Lehmann's bounds on two ¹A₁ levels of Li₂⁴⁺ beside a charge −1/2 (equilateral triangle, R = 1.25 bohr)

Two electrons move in the continuum around fixed point charges: Li(1), Li(2) and X form an equilateral triangle of side R, where R = 1.25. In atomic units Ĥ = h₁ + h₂ + 1/r₁₂, with h = −∇²/2 − 3/r_Li(1) − 3/r_Li(2) + (1/2)/r_X. Energies omit the Coulomb energy among the centres, −2·(3/2)/1.25 + 9/1.25 = 4.8. The point group is C2v, with Li(1) at (0, 0.63, −0.08), Li(2) at (0, −0.63, −0.08) and X at (0, 0, 1.00). In the sector ¹A₁ (totally symmetric), the levels are E₀ ≤ E₁ ≤ …, with each multiplet counted once. Enclose the lowest few together.

Energy bounds are rounded outwards (lower ones and ρ down, upper ones up), and certified gaps are rounded up. The height above E₀ and its percentage come from the printed bounds.

The states of h below −1.32 are counted by the eigenvalues above 1 of its Birman–Schwinger kernel. Expanding that in 1518 Sturmians, with a bound on the rest, shows that eigenvalue number 14 is at most 0.953, so there are only 13: 6×a₁ + 3×b₂ + 3×b₁ + a₂. Gaussian orbitals |i⟩ approximate those, and 3×a₁ + 2×b₂ + a₂ + b₁ more allow for correlation. Bounds on their residuals prove h ≥ Σ eᵢ|i⟩⟨i| − 1.32(1 − P), where P projects on all 20. These are the main ones used below, with their radius about the centre of |charge|, their mean inverse distance from each kind of centre (which shows where they sit) and their e:

orbital | √⟨r²⟩ | ⟨1/r_Li(1)⟩ | ⟨1/r_X⟩ | e
1a₁ | 0.761 | 1.90 | 0.83 | −6.964
1b₂ | 0.866 | 2.02 | 0.77 | −5.903
2a₁ | 1.39 | 0.87 | 0.73 | −2.818
3a₁ | 1.9 | 0.72 | 0.59 | −2.360
4a₁ | 1.5 | 0.93 | 0.75 | −2.134
5a₁ | 2.4 | 0.50 | 0.54 | −1.484
6a₁ | 3.0 | 0.45 | 0.42 | −1.382

Without repulsion a configuration has its bare energy, the sum of its e. A state with an electron outside P is only known to lie above −6.964 − 1.32 = −8.284, a ceiling on every bound from these orbitals. Bazley's projection restores part of the repulsion: by Cauchy–Schwarz, 1/r₁₂ is at least the operator that is (Q r₁₂ Q)⁻¹ on a set Q of configurations and 0 elsewhere, so that replacement lowers every level.

Alone in Q, a configuration is lifted by 1/⟨r₁₂⟩, which is less than its true ⟨1/r₁₂⟩, while the others stay at their bare energies. The lowest few are:

sector | configuration | bare | ⟨r₁₂⟩ | bare + 1/⟨r₁₂⟩ | ⟨1/r₁₂⟩
¹A₁ | (1a₁)² | −6.964 − 6.964 = −13.928 | 0.9662 | −12.89 | 1.42
¹A₁ | (1b₂)² | −5.903 − 5.903 = −11.806 | 1.080 | −10.88 | 1.41
¹A₁ | 1a₁ 2a₁ | −6.964 − 2.818 = −9.782 | 1.375 | −9.05 | 0.939
¹A₁ | 1a₁ 3a₁ | −6.964 − 2.360 = −9.324 | 1.854 | −8.78 | 0.741
¹A₁ | 1a₁ 4a₁ | −6.964 − 2.134 = −9.098 | 1.534 | −8.45 | 0.913
¹A₁ | 1a₁ 5a₁ | −6.964 − 1.484 = −8.448 | 2.327 | −8.02 | 0.510
¹A₁ | 1a₁ 6a₁ | −6.964 − 1.382 = −8.346 | 2.864 | −8.00 | 0.462

That projection supplies a ρ ≤ Eₙ. Take the lowest n Ritz functions ψ of K correlated Gaussians, with upper bounds λ and residuals r = (Ĥ − λ)ψ. If their matrix of (Ĥ − x)(Ĥ − ρ) has k negative eigenvalues, then at least k levels lie between x and ρ, so Eₙ₋ₖ > x. That is Lehmann's bound. Even with half its kinetic energy, h is certified to stay above −12. So with T the electrons' kinetic energy and any s > 0, Ĥ + c ≥ (T + s)/2 for c = 24 + s/2. Dividing the product by Ĥ + c gives a weighted bound, in which (ρ + c)μ takes the place of ‖r‖² when x is near λ, for a certified μ ≥ 2⟨r|(T + s)⁻¹|r⟩. For comparison, "one by one" estimates the gap from applying that to single functions from the top down, each taking as its ρ the better of the result for the level above and Bazley's bound on it.

¹A₁ has 9·10/2 (a₁⊗a₁) + 5·6/2 (b₂⊗b₂) + 4·5/2 (b₁⊗b₁) + 2·3/2 (a₂⊗a₂) = 73 configurations. With Q made from the lowest orbitals:

orbitals | size of Q | E₀ ≥ | E₁ ≥ | E₂ ≥
1 | 1 | −12.893 | −11.806 | −9.782
2 | 2 | −12.834 | −10.714 | −9.782
3 | 3 | −12.831 | −10.713 | −9.782
4 | 5 | −12.828 | −10.711 | −9.324
6 | 12 | −12.807 | −10.684 | −9.050
9 | 18 | −12.804 | −10.663 | −9.039
13 | 34 | −12.801 | −10.662 | −9.015
16 | 53 | −12.762 | −10.578 | −9.009
20 | 73 | −12.742 | −10.532 | −8.971

Take n = 2, ρ = −8.971, s = 5 and c = 26.5. In brackets is each Ritz value's gap to its weighted lower bound, with both rounded outwards:

K | λ₀ | λ₁ | seconds
8 | −12.651 (0.425) | −10.325 (1.575) | 0.3
16 | −12.680 (0.080) | −10.392 (0.272) | 0.6
32 | −12.686 (0.015) | −10.400 (0.043) | 1.7
64 | −12.6875 (0.0018) | −10.4018 (0.0057) | 6.2
128 | −12.68770 (0.00017) | −10.40203 (0.00053) | 20
256 | −12.687715 (0.000025) | −10.402044 (0.000101) | 66

At K = 256, the certified gaps compare with the estimates from the matrix's diagonal alone:

level | ‖r‖²/(ρ − λ) | unweighted gap | μ(ρ + c)/(ρ − λ) | weighted gap | one by one
E₀ | 0.413/3.716715 ≈ 0.11 | 0.12 | 5.11×10⁻⁶·17.529/3.716715 ≈ 2.4×10⁻⁵ | 0.000025 | 3.6×10⁻⁵
E₁ | 0.493/1.431044 ≈ 0.34 | 0.35 | 8.11×10⁻⁶·17.529/1.431044 ≈ 9.9×10⁻⁵ | 0.000101 | 9.9×10⁻⁵

level | leading configurations (uncertified) | best enclosure | height above E₀
E₀ | (1a₁)² 94%, (1b₂)² 5% | [−12.687740, −12.687715] | —
E₁ | (1b₂)² 92% | [−10.402145, −10.402044] | [2.285570, 2.285696] (±0.0028%)